Is there a gap in a weighted Fredkin chain?

Each site of an infinite chain has the states |u⟩, |d⟩, and H = Σhᵢ, where hᵢ acts on 3 consecutive sites as P₁ + P₂ + P₃, with orthogonal projectors on
P₁: |udu⟩ − |uud⟩
P₂: 2|dud⟩ − |udd⟩
P₃: the span of |duu⟩, |ddu⟩
Bound Δ, the infimum of the positive spectrum over all finite defects and domain walls between zero-energy states.

All bounds are rounded outwards (lower ones down, upper ones up). The percentage width comes from the printed bounds, as does the percentage after “at least”, which is rounded down.

The moves conserve the count N(d). Up to period 3, the repeating patterns on which no term acts are u and d.

Upper bounds. H maps a finite defect in such patterns only to other shapes and positions of it, and any positive level among these is at least Δ (z is the Bloch phase per step, tried at ±1). A search of hundreds of defects for low levels gave these examples:
- …ddd uuu… cannot move. On it H = 2.
- …ddd u ddd… only hops, in steps of 1. On it 5H = 10 − 2z − 2z⁻¹. At z = 1 this is 6/5.
- …uuu d uuu… only hops, in steps of 1. On it 2H = 4 − z − z⁻¹. At z = 1 this is 1.
- …uuu ddd… reaches more than 1000 shapes. Keeping 3, 10, 40, 200, 1000 of them, always adding the narrowest neighbour (widths up to 3, 5, 7, 9, 11), and minimizing ⟨H²⟩/⟨H⟩, which ignores zero modes, gives Δ ≤ 0.410, 0.1928, 0.189854, 0.189834, 0.189834.

On 4 sites, h₁+h₂ splits the strings on which it acts into connected classes:
uuud uudu uduu: [[1,−1,0], [−1,2,−1], [0,−1,3]]/2, characteristic polynomial (x − 1)(4x² − 8x + 1), eigenvalues (2 − √3)/2, 1, (2 + √3)/2
uudd udud: [[7,−9], [−9,13]]/10, characteristic polynomial 10x² − 20x + 1, eigenvalues (10 − 3√10)/10, (10 + 3√10)/10
uddu duud dudu: [[12,0,−4], [0,15,−5], [−4,−5,13]]/10, characteristic polynomial (x − 2)(10x² − 20x + 9), eigenvalues (10 − √10)/10, (10 + √10)/10, 2
uddd dudd ddud: [[1,−2,0], [−2,5,−2], [0,−2,9]]/5, characteristic polynomial (x − 1)(25x² − 50x + 1), eigenvalues (5 − 2√6)/5, 1, (5 + 2√6)/5
duuu (and 1 more with this spectrum): 1
dduu: 2

On 5 sites, h₁+h₂+h₃ has these lowest classes:
uuuud uuudu uuduu uduuu: [[1,−1,0,0], [−1,2,−1,0], [0,−1,4,−1], [0,0,−1,3]]/2, characteristic polynomial (x − 1)(2x³ − 8x² + 8x − 1), eigenvalues 0.145, 1, 1.40, 2.45
uuudd uudud uuddu uduud ududu: [[7,−9,0,0,0], [−9,18,0,−5,0], [0,0,17,0,−9], [0,−5,0,20,−5], [0,0,−9,−5,18]]/10, characteristic polynomial 400x⁵ − 3200x⁴ + 9180x³ − 11200x² + 5225x − 576, eigenvalues 0.156, 0.748, 1.71, 2.47, …
uuddd ududd uddud duudd dudud: [[7,−9,0,0,0], [−9,15,−4,0,0], [0,−4,20,0,−4], [0,0,0,17,−9], [0,0,−4,−9,21]]/10, characteristic polynomial 625x⁵ − 5000x⁴ + 14400x³ − 17725x² + 8204x − 594, eigenvalues 0.0880, 0.915, 1.72, 2.33, …
udddu duddu dduud ddudu: [[12,−4,0,0], [−4,20,0,−4], [0,0,25,−5], [0,−4,−5,23]]/10, characteristic polynomial 50x⁴ − 400x³ + 1147x² − 1388x + 592, eigenvalues 1.01, 1.71, 2.29, 2.99
udddd duddd ddudd dddud: [[1,−2,0,0], [−2,5,−2,0], [0,−2,10,−2], [0,0,−2,9]]/5, characteristic polynomial (x − 1)(25x³ − 100x² + 97x − 2), eigenvalues 0.0211, 1, 1.59, 2.39
duuuu (and 1 more with this spectrum): 1

A short certificate, checked exactly, is M = 0.2{h₁,h₂} + 0.45{h₂,h₃} + 0.35{h₃,h₄} + 0.25{h₁,h₃} + 0.75{h₂,h₄} + {h₁,h₄} + ΣᵢΣ_P aᵢ(P) Pᵢ ≥ 0, where h = ΣP:
projector | a₁, a₂, a₃, a₄ | 1 − Σa
P₁ | 0.11, 0.25, 0.45, 0.13 | 0.06
P₂ | 0.07, 0.38, 0.45, 0.04 | 0.06
P₃ | 0.12, 0.26, 0.45, 0.11 | 0.06
The anticommutators have total weight 1 at each distance up to 3, as in H², and farther terms commute and have products ≥ 0. So the translates of M add up to at most H² − 0.06H, and Δ ≥ 0.06.

Lower bounds. Let εₘ be the least nonzero level of m consecutive terms with open ends. Terms more than 2 apart commute, so their products are ≥ 0, and ‖h‖ ≤ 1. Squaring the block and adding its translates, as Knabe did, then gives Δ ≥ (mεₘ − 2²)/(m − 2), which no length below makes positive. More flexibly, a semidefinite program makes Σᵢⱼhᵢhⱼ/(m − |i − j|) − γΣhᵢ/m + Y⊗1 − 1⊗Y ≥ 0 on the block, where Y acts on the excited states of m − 1 terms, within each class of strings that they connect. Over all translates Y cancels and only distant products are missing, so H² ≥ γH and Δ ≥ γ.
m | largest matrix | εₘ ≥ | in the class of | unknowns in Y | γ | seconds
3 | 5 | 0.0210 | udddd | 24 | 0.0679 | 0.04
4 | 9 | 0.0211 | uddddd | 74 | 0.1860 | 0.06
5 | 14 | 0.0211 | udddddd | 230 | 0.1880 | 0.09
6 | 28 | 0.0211 | uddddddd | 762 | 0.18967 | 0.3
7 | 48 | 0.0211 | udddddddd | 2576 | 0.189819 | 4
8 | 90 | 0.0211 | uddddddddd | – | not run | 0.07
9 | 165 | 0.0211 | udddddddddd | – | not run | 0.2

What mattered at m = 6. Each version of that inequality is limited by a worst block state (uncertified), whose products at distance 0, 1, … add up to about the best γ, in units of its energy. With Y = 0 it has 41, 32, 26, 1, ≈0, ≈0% of its energy on successive terms, whereas Y forces equal shares.
version | % of its energy in the leading parts of h | products by distance | γ
Y = 0 | P₂: 46, P₁: 40, P₃: 14 | 1.000, −0.831, −0.326, 0.003, 0.0001, ≈0 | none
no products beyond distance 2 | P₁: 73, P₃: 15, P₂: 12 | 1.0000, −0.9583, 0.0389 | 0.0806
full | P₁: 74, P₃: 16, P₂: 10 | 1.000, −0.951, 0.044, 0.093, 0.002, 0.001 | 0.18967

So 0.189819 ≤ Δ ≤ 0.189834, a width of 0.0079% of the upper bound. The level ε₉ ≤ 0.0212, with 44, 54, 2, <1, ≈0, ≈0, ≈0, ≈0, ≈0% of its energy on successive terms, lies at least 88% below Δ: the ends put it inside the bulk gap.